A Coulomb centre in an anisotropic trap

(a) A particle in three dimensions has H = p₁² + (1/4)p₂² + (9/4)p₃² − 1/r + x² + y² + 4z², with ħ = 1 and momenta p₁, p₂, p₃ along x, y, z. Enclose its lowest energy E₀.
(b) As in (a), with H = p₁² + (4/9)p₂² + (9/4)p₃² − 1/r + x² + y² + 4z².

Bounds are rounded outwards (lower ones down, upper ones up). Gaps and percentages come from the rounded numbers as printed.

(a) Split the coefficient of pᵢ² as sᵢ² + tᵢ². Expanding Σ‖(sᵢ∂ᵢ + κxᵢ/r)ψ‖² ≥ 0 gives Σsᵢ²pᵢ² ≥ (κ/r)Σsᵢ(1 − xᵢ²/r²) − κ², and the last sum is at least that of the two smallest sᵢ, so κ can be set to cancel the Coulomb term. The rest of each kinetic term goes to the trap, as t²p² + w²x² ≥ tw.

All of the kinetic energy: s = (1, 1/2, 3/2) needs κ = 1/(1/2 + 1) = 2/3, so E₀ ≥ −4/9 > −0.45.

One share for all axes: s = (3/5, 3/10, 9/10) leaves t = (4/5, 2/5, 6/5), and needs κ = 1/(3/10 + 3/5) = 10/9, so E₀ ≥ −100/81 + 4/5 + 2/5 + 12/5 = 958/405 > 2.36.

A share for each axis: s = (3/5, 6/13, 15/26) leaves t = (4/5, 5/26, 18/13), and needs κ = 1/(6/13 + 15/26) = 26/27, so E₀ ≥ −676/729 + 4/5 + 5/26 + 36/13 > 2.83.

A radial state sees the averages over the axes, (7/6)(−∇² + V) with V = 12r²/7 − 6/(7r); call the bracket's lowest level ε. The state ψ = e^(−a²r²/2) has ⟨rⁿ⁺²⟩/⟨rⁿ⟩ = (n + 3)/(2a²) and ⟨r⟩ = 2/(√π·a), and kinetic energy 3a²/2. So ⟨−∇² + V⟩ = 3a²/2 + 18/(7a²) − 12a/(7√π), which has a minimum near a = 1.23, and a = 5/4 gives ε ≤ 75/32 + 288/175 − 15/(7√π) < 2.79. Hence, from the unrounded value, E₀ ≤ (7/6)ε ≤ 7447/1600 − 5/(2√π) < 3.25.

So 2.83 ≤ E₀ ≤ 3.25, a gap of 16% of the kinetic energy (2.70). Numerically (uncertified) E₀ ≈ 3.069. On the same scale the lower bounds −0.45, 2.36 and 2.83 miss it by 130%, 26% and 8.9%, and the upper by 6.7%.

(b) All of the kinetic energy: s = (1, 2/3, 3/2) needs κ = 1/(2/3 + 1) = 3/5, so E₀ ≥ −9/25 = −0.36.

One share for all axes: s = (3/5, 2/5, 9/10) leaves t = (4/5, 8/15, 6/5), and needs κ = 1/(2/5 + 3/5) = 1, so E₀ ≥ −1 + 4/5 + 8/15 + 12/5 = 41/15 > 2.733.

A share for each axis: s = (3/5, 8/15, 15/26) leaves t = (4/5, 2/5, 18/13), and needs κ = 1/(8/15 + 15/26) = 390/433, so E₀ ≥ −152100/187489 + 4/5 + 2/5 + 36/13 > 3.157.

A radial state sees the averages over the axes, (133/108)(−∇² + V) with V = 216r²/133 − 108/(133r); call the bracket's lowest level ε. The state ψ = e^(−a²r²/2) has ⟨rⁿ⁺²⟩/⟨rⁿ⟩ = (n + 3)/(2a²) and ⟨r⟩ = 2/(√π·a), and kinetic energy 3a²/2. So ⟨−∇² + V⟩ = 3a²/2 + 324/(133a²) − 216a/(133√π), which has a minimum near a = 1.21, and a = 5/4 gives ε ≤ 75/32 + 5184/3325 − 270/(133√π) < 2.758. Hence, from the unrounded value, E₀ ≤ (133/108)ε ≤ 138421/28800 − 5/(2√π) < 3.396.

So 3.157 ≤ E₀ ≤ 3.396, a gap of 8.7% of the kinetic energy (2.75). Numerically (uncertified) E₀ ≈ 3.3087. On the same scale the lower bounds −0.360, 2.733 and 3.157 miss it by 133%, 21% and 5.5%, and the upper by 3.2%.